Seven quantum particles joined as a network of 10 bonds: bounds from springs

Seven distinguishable particles of mass 1 move in the two-dimensional continuum at zero total momentum. They are bonded along 12, 14, 16, 17, 25, 26, 34, 35, 56, 57, and H = Σpᵢ²/2mᵢ + Σ_bonds v(r), with ħ = 1. Bound the ground-state energy E for v = −1/r and v = r.

Bounds are rounded outwards (lower ones down, upper ones up), and the constants in their formulas in the safe direction; error margins can move even an exact value by one in its last digit. Percentages come from the printed numbers.

If the kinetic energy is at least Σap², with each p conjugate to its bond, then E is at least the sum of the lowest levels e(a) of ap² + v. The naive split divides each particle's 1/2m equally among its bonds. Any springs kr²/2 on the bonds give a split that wastes nothing: if their ground state has ⟨r²⟩ = D on a bond, then a = kD²/2 and p = Σₗ⟨rₗ·r⟩pₗ/⟨r²⟩ (optimized Hall–Post). In the tables D, a and e are rounded down in turn, and sums count each bond of a row. For k = 1 the normal modes' z = ω² solve (z − 2)(z − 4)(z² − 7z + 7)(z² − 7z + 11) = 0, and are 1.21, 2, 2.38, 4, 4.62, 5.79, so Σω = ΣD ≈ 10.61.
bonds | naive a | D | a
12, 16, 25, 56 | 1/8 + 1/6 = 7/24 | 0.989223 | 0.489281
14, 35 | 1/8 + 1/4 = 3/8 | 1.137537 | 0.646995
17, 57 | 1/8 + 1/4 = 3/8 | 1.092777 | 0.597080
26 | 1/6 + 1/6 = 1/3 | 0.999999 | 0.499999
34 | 1/4 + 1/4 = 1/2 | 1.194936 | 0.713936

For v = −1/r, scaling gives e(a) = −1/a. The best springs obey k ∝ 1/D^(3/2), solved by iteration (0.06 s) and rounded.
bond | naive e | e at k = 1 | tuned k | D | a | e
12 (×4) | −3.429 | −2.044 | 0.96 | 1.0355 | 0.5146 | −1.944
14 (×2) | −2.667 | −1.546 | 0.55 | 1.5054 | 0.6232 | −1.605
17 (×2) | −2.667 | −1.675 | 0.69 | 1.2904 | 0.5744 | −1.741
26 | −3.000 | −2.001 | 1 | 1.0101 | 0.5101 | −1.961
34 | −2.000 | −1.401 | 0.46 | 1.6967 | 0.6621 | −1.511
Summing over bonds gives E ≥ −29.384 (naive), −18.020 (k = 1) and −17.940 (tuned k). Parabolas α + 0.949 kr²/2 that touch v lie above it, so envelope theory gives Σα + Σω ≤ −13.449 + 9.205 × √0.949, and E ≤ −4.481. A Gaussian with variances sD has ⟨H⟩ ≤ 2.3011/s − 11.385/√s, so E ≤ −14.082 at s = 0.163. Write it as exp(−ρ²/4s). Any function of this hyperradius ρ sees at most −0.76704∇² − 36.912/ρ in 12 dimensions, the operator that reproduces those terms, so E ≤ −14.680.
Thus −17.940 ≤ E ≤ −14.680. Relative to the best upper bound, the three splits fall short by 100%, 23% and 22%, and the envelope misses by 69%. Tuning the springs closes 2% of the gap left at k = 1.

For v = r, scaling gives e(a) ≥ 1.73721 a^(1/3). The best springs obey k ∝ 1/√D, solved by iteration (0.06 s) and rounded.
bond | naive e | e at k = 1 | tuned k | D | a | e
12 (×4) | 1.152 | 1.36890 | 1 | 0.994270 | 0.494286 | 1.37355
14 (×2) | 1.252 | 1.50251 | 0.92 | 1.183284 | 0.644074 | 1.50025
17 (×2) | 1.252 | 1.46283 | 0.94 | 1.122912 | 0.592637 | 1.45920
26 | 1.204 | 1.37882 | 1 | 0.999999 | 0.499999 | 1.37882
34 | 1.378 | 1.55264 | 0.89 | 1.258848 | 0.705190 | 1.54627
Summing over bonds gives E ≥ 12.198 (naive), 14.33774 (k = 1) and 14.33819 (tuned k). Parabolas α + 1 kr²/2 that touch v lie above it, so envelope theory gives Σα + Σω ≤ 5.213 + 10.386 × √1, and E ≤ 15.599. A Gaussian with variances sD has ⟨H⟩ ≤ 2.5965/s + 13.042 √s, so E ≤ 14.393 at s = 0.541. Functions of its hyperradius see at most −0.86550∇² + 3.8441 ρ in 12 dimensions, so E ≤ 14.380.
Thus 14.33819 ≤ E ≤ 14.380. Relative to the best upper bound, the three splits fall short by 15%, 0.29% and 0.29%, and the envelope misses by 8.5%. Tuning the springs closes 1% of the gap left at k = 1.